The ground-state spin of Ni₁₇ as a ring of 17 with second-neighbour bonds

All 17 sites are Ni²⁺ (s = 1). H = Σ J Sᵢ·Sⱼ over 34 bonds (model values, cm⁻¹):
J = −8 on 1–3, 1–16, 2–4, 2–17, 3–5, 4–6, 5–7, 6–8, 7–9, 8–10, 9–11, 10–12, 11–13, 12–14, 13–15, 14–16, 15–17
J = 4 on the path 1–2–…–17, 1–17
Without diagonalizing, which total spin from 0 to 17 has the least energy E(S)? M is the total Sᶻ.

Bounds are rounded outwards (lower ones down, upper ones up). Differences and the percentage come from the printed bounds.

Lieb–Mattis fails on the loop 1–2–4–6–8–10–12–14–16–1, with its 1 antiferromagnetic bond. A best collinear state turns 2, 4, 6, 8, 10, 12, 14, 16 down and frustrates 1–16, 1–17, 2–17, for an energy −204 + 2×20 = −164 and |M| = 1.

S(A) sums the spins on the sites A, and a ⊗ b → c gives the sizes of two spins and of their sum. In a coupled state Sᵢ acts as gᵢS(A) (projection theorem), with g = 1 at first. Joining A to B adds the energy K times the product S(A)·S(B), where K = Σ J gᵢgⱼ over the bonds between them:
  Align S(1,12,14) to 3: g = 1/3, inner bonds −8×1 = −8.
  Align S(2,11,13,15,17) to 5: g = 1/5, inner bonds −4×8×1 = −32.
  Align S(4,6,8,10) to 4: g = 1/4, inner bonds −3×8×1 = −24.
  Align S(5,7) to 2: g = 1/2, inner bonds −8×1 = −8.
  S(4,6,8,10) with S(5,7), 4 ⊗ 2 → 2: product (6 − 20 − 6)/2 = −10, K = 4×4×(1/4)×(1/2) = 2, energy −20; g scales by (20 − 10)/6 = 5/3 and −2/3.
  S(4…8,10) with S₉, 2 ⊗ 1 → 1: product (2 − 6 − 2)/2 = −3, K = −8×(−1/3) + 2×4×(5/12) = 6, energy −18; g scales by (6 − 3)/2 = 3/2 and −1/2.
  S₃ with S(4…10), 1 ⊗ 1 → 1: product (2 − 2 − 2)/2 = −1, K = 4×(5/8) − 8×(−1/2) = 6.5, energy −6.5; g scales by 1/2 and 1/2.
  S(2,11,13,15,17) with S₁₆, 5 ⊗ 1 → 4: product (20 − 30 − 2)/2 = −6, K = 2×4×(1/5) = 1.6, energy −9.6; g scales by (30 − 6)/20 = 6/5 and −1/5.
  S(1,12,14) with S(3…10), 3 ⊗ 1 → 4: product (20 − 12 − 2)/2 = 3, K = −8×(1/3)×(1/2) − 8×(5/16)×(1/3) = −13/6, energy −6.5; g scales by (12 + 3)/20 = 3/4 and 1/4.
  S(1,3…10,12,14) with S(2,11,13,15,16,17), 4 ⊗ 4 → 0: product (0 − 20 − 20)/2 = −20, K = 6×4×(6/25)×(1/4) − 2×8×(−1/5)×(1/4) + 4×(1/8)×(6/25) − 8×(5/64)×(6/25) − 8×(−1/16)×(6/25) + 4×(5/64)×(6/25) = 2.405, energy −48.1.
So min E ≤ −2×8 − 32 − 24 − 20 − 18 − 2×6.5 − 9.6 − 48.1 = −180.7, with S = 0. A matrix-product state certifies E(0) ≤ −212.86. Any sector with a lower bound above that is out.

Split H − 8M into solvable pieces and their symmetry images, whose minima add up to a lower bound. M′ is a piece's own M:
  4 S₁·S₂ − 4M′ is least at 1 ⊗ 1 → 0: 4×(−2) − 4×0 = −8 [17 images]
  −8 S₁·S₃ is least at 1 ⊗ 1 → 2: 8×(−1) = −8 [17 images]
The pieces' fields total 2×4 = 8 on every site. The sum is −17×8 − 17×8 = −272, so at M = S, E(S) ≥ −272 + 8S. That reaches −212.86 at S ≈ 7.39, and excludes S ≥ 8.

A moment bound minimizes ⟨H⟩ requiring only ⟨O†O⟩ ≥ 0 for spin polynomials O of a given degree (at degree 3, scalars and vectors on connected sites), and that S² acts as S(S+1) in the moments used. Optimality adds two facts about a sector's lowest state: ⟨[H, Sᵢ·Sⱼ×Sₖ]⟩ = 0, and ⟨[O, [H, O]]⟩ ≥ 0 for O = Σ c Sᵢ·Sⱼ. Certified bounds on E(S) (costs are for S = 0), with a dash where one wasn't run:
S | multiplets | degree 1 (8 moments, <0.1 s) ≥ | degree 2 (332, 0.6 s) ≥ | + optimality (332, 1 s) ≥ | + degree 3 (1457, 7 s) ≥ | trial ≤
0 | 625,992 | −387.32 | −215.71 | −215.07 | −213.21 | −212.86
1 | 1,730,787 | −386.45 | −214.92 | −214.17 | −212.40 | −211.07
2 | 2,448,816 | −384.71 | −213.03 | −212.30 | – | –
3 | 2,677,704 | −382.10 | −210.13 | – | – | –
4 | 2,469,624 | −378.63 | −206.25 | – | – | –
5 | 1,983,696 | −374.28 | −201.39 | – | – | –
6 | 1,406,886 | −369.06 | −195.54 | – | – | –
7 | 885,768 | −362.97 | −188.71 | – | – | –
The spins not listed are already excluded.

Degree 1 removes none; degree 2 removes S = 3 to 7; optimality removes S = 2; degree 3 removes S = 1. E(0) is enclosed to 0.35 cm⁻¹ (0.16% of 212.86). So the ground state has S = 0, and not the collinear 1. The lowest level of another spin lies between −212.4 + 212.86 = 0.46 and −211.07 + 213.21 = 2.14 cm⁻¹ higher.

Uncertified, symmetrized ⟨Sᵢ·Sⱼ⟩ at S = 0 in the last relaxation (trial state in brackets), for one bond of each symmetry class: −1.32 (−1.32) on 1–2, 0.91 (0.91) on 1–3.